Casimir bounds for Mn₅ as an edge-capped cubane

All 5 sites are Mn³⁺ (s = 2). H = Σ J Sᵢ·Sⱼ over 8 bonds (model values, cm⁻¹):
J = 10 on 1–2, 1–4, 1–5, 2–3, 2–5
J = 4 on 1–3, 2–4, 3–4
Bound E₀, the lowest of its 3125 energies, by splitting H into solvable pieces.

Bounds are rounded outwards (lower ones down, upper ones up). Gaps, the slack and its shares come from the printed numbers.

If H is a sum of pieces, E₀ is at least the sum of their lowest eigenvalues. S(A) sums the spins on the sites A, so S(A)² = Σ s(s+1) + 2Σ Sᵢ·Sⱼ. Two such spins of sizes a and b, coupled to c (written a ⊗ b → c), have S(A)·S(B) = [c(c+1) − a(a+1) − b(b+1)]/2. Images are under (1 2)(3 4).

Minimizing each bond, E₀ ≥ −5×10×2×(2 + 1) − 3×4×2×(2 + 1) = −372. That would need S₁·S(2,3,4,5) = −4×6 = −24, below its minimum −18.

A star is a site with some of its neighbours. A linear program shares the couplings among stars:
  4 S₁·S(2,3,4,5) ≥ −4×2×(8 + 1) = −72; likewise S₂·S(1,3,4,5)
  S₁·S(2,4,5) ≥ −2×(6 + 1) = −14; likewise S₂·S(1,3,5)
  3 S₁·S(4,5) ≥ −3×2×(4 + 1) = −30; likewise S₂·S(3,5)
  2 S₃·S(2,4) ≥ −2×2×(4 + 1) = −20; likewise S₄·S(1,3)
  2 S₅·S(1,2) ≥ −2×2×(4 + 1) = −20
Pairs in several pieces get their full J: 2×4 + 2×1 = 10 on 1–2; 4 + 3 + 2 + 1 = 10 on 1–4, 1–5; 2×2 = 4 on 3–4 (and pairs equivalent by symmetry). So E₀ ≥ −2×72 − 2×14 − 2×30 − 2×20 − 20 = −292. No weights do better: ⟨Sᵢ·Sⱼ⟩ = −4 on 1–2, 1–3, 2–4; −5 on 1–4, 1–5, 2–3, 2–5, 3–4 obeys all such inequalities at this energy. But it makes S(1,2,3,4)² = 24 + 2×(−3×4 − 3×5) = −30, below its minimum 0.

Adding triangles and tetrahedra:
  2 S(1,2,3,4)² ≥ 0
  4 S₁·S(4,5) ≥ −4×2×(4 + 1) = −40; likewise S₂·S(3,5)
  3 S(1,2,5)² ≥ 0
  2 S₁·S₄ ≥ −2×2×(2 + 1) = −12; likewise S₂·S₃
Pairs in several pieces get their full J: 6 + 4 = 10 on 1–2, 1–5; 2×4 + 2 = 10 on 1–4 (and pairs equivalent by symmetry). Subtract the squares' s(s+1) terms, 17×6 = 102. So E₀ ≥ −2×40 − 2×12 − 102 = −206. Bicliques such as S(1,2)·S(3,4,5) gain nothing.

S(A)², S(B)² and S(A)·S(B) commute, so mixed pieces are solvable too, bonded or not:
  6.4 S(1,2)·S(3,4,5) + 5.6 S(1,2)² + 1.6 S(3,4,5)² is least at 4 ⊗ 6 → 2: 6.4×(−28) + 5.6×20 + 1.6×42 = 0
  −1.2 S(1,4)·S(2,3) + 0.6 S(1,4)² + 0.6 S(2,3)² is least at 0 ⊗ 0 → 0: −1.2×0 + 0.6×0 + 0.6×0 = 0
  2.4 S₁·S(4,5) + 0.6 S(4,5)² is least at 2 ⊗ 4 → 2: 2.4×(−10) + 0.6×20 = −12 [2 images]
  −1.2 S₃·S(1,5) + 0.6 S(1,5)² is least at 2 ⊗ 2 → 4: −1.2×4 + 0.6×6 = −1.2 [2 images]
  −3.2 S₅·S(3,4) + S(3,4)² is least at 2 ⊗ 3 → 5: −3.2×6 + 12 = −7.2
Pairs in several pieces get their full J: 11.2 − 1.2 = 10 on 1–2; 6.4 − 2×1.2 = 4 on 1–3; 6.4 + 2.4 + 1.2 = 10 on 1–4, 1–5; 3.2 + 2 − 1.2 = 4 on 3–4; 3.2 + 1.2 − 1.2 − 3.2 = 0 on 3–5 (and pairs equivalent by symmetry). Subtract the squares' s(s+1) terms, 25.2×6 = 151.2. So E₀ ≥ −2×12 − 2×1.2 − 7.2 − 151.2 = −184.8.

Any state's mean energy bounds E₀ from above. A collinear state with 3, 4, 5 down frustrates 1–2, 3–4 and gives −4×40 − 2×16 + 16 + 40 = −136. In a coupled state Sᵢ acts as gᵢS(A) (projection theorem), with g = 1 at first. Joining A to B adds the energy K times the product S(A)·S(B), where K = Σ J gᵢgⱼ over the bonds between them:
  Align S(4,5) to 4: g = 1/2.
  S₁ with S(4,5), 2 ⊗ 4 → 2: product (6 − 6 − 20)/2 = −10, K = 2×10×(1/2) = 10, energy −100; g scales by (6 − 10)/6 = −2/3 and 5/3.
  S(1,4,5) with S₃, 2 ⊗ 2 → 4: product (20 − 6 − 6)/2 = 4, K = 4×(−2/3) + 4×(5/6) = 2/3, energy 8/3; g scales by 1/2 and 1/2.
  S(1,3,4,5) with S₂, 4 ⊗ 2 → 2: product (6 − 20 − 6)/2 = −10, K = 10×(−1/3) + 10×(1/2) + 4×(5/12) + 10×(5/12) = 7.5, energy −75.
So E₀ ≤ −100 + 8/3 − 75 = −517/3, with S = 2.

method | certified E₀ | relative gap to −178.29
8 bonds | ≥ −372.00 | 109%
+ 31 stars | ≥ −292.00 | 64%
+ 6 triangles and tetrahedra | ≥ −206.00 | 16%
+ 6 bicliques | ≥ −206.00 | 16%
7 pieces as above | ≥ −184.80 | 3.7%
best mixed pieces found (<0.1 s) | ≥ −184.61 | 3.5%
SDP, ⟨O†O⟩ ≥ 0 for O linear in the spins (6 moments, <0.1 s) | ≥ −206.01 | 16%
SDP, O quadratic (37 moments, <0.1 s) | ≥ −179.91 | 0.91%
collinear | ≤ −136.00 | 24%
coupled | ≤ −172.33 | 3.3%
diagonalization (blocks ≤ 70, <0.1 s) | −178.30 to −178.29 | 0

Uncertified ⟨Sᵢ·Sⱼ⟩, averaged over images, in the ground state (coupled state in brackets): 1.68 (3.33) on 1–2, −1.58 (−3.42) on 1–3, −5.41 (−5.00) on 1–4, −4.05 (−4.58) on 1–5, 1.68 (3.33) on 3–4. The last split's slack, −178.29 + 184.8 = 6.51, divides among its pieces by how far their means in that state (from unrounded correlations) exceed their minima:
piece | mean | minimum | share with images
−1.2 S₃·S(1,5) + 0.6 S(1,5)² | 0.2 | −1.2 | 43%
−1.2 S(1,4)·S(2,3) + 0.6 S(1,4)² + 0.6 S(2,3)² | 1.17 | 0 | 18%
−3.2 S₅·S(3,4) + S(3,4)² | −6.13 | −7.2 | 16%
2.4 S₁·S(4,5) + 0.6 S(4,5)² | −11.48 | −12 | 16%
6.4 S(1,2)·S(3,4,5) + 5.6 S(1,2)² + 1.6 S(3,4,5)² | 0.41 | 0 | 6%
Rounding makes the shares total 99%.

Diagonalization finds S = 2 for the ground state. It puts other total spins, led by 1, above −174.44, so at least 3.85 cm⁻¹ higher.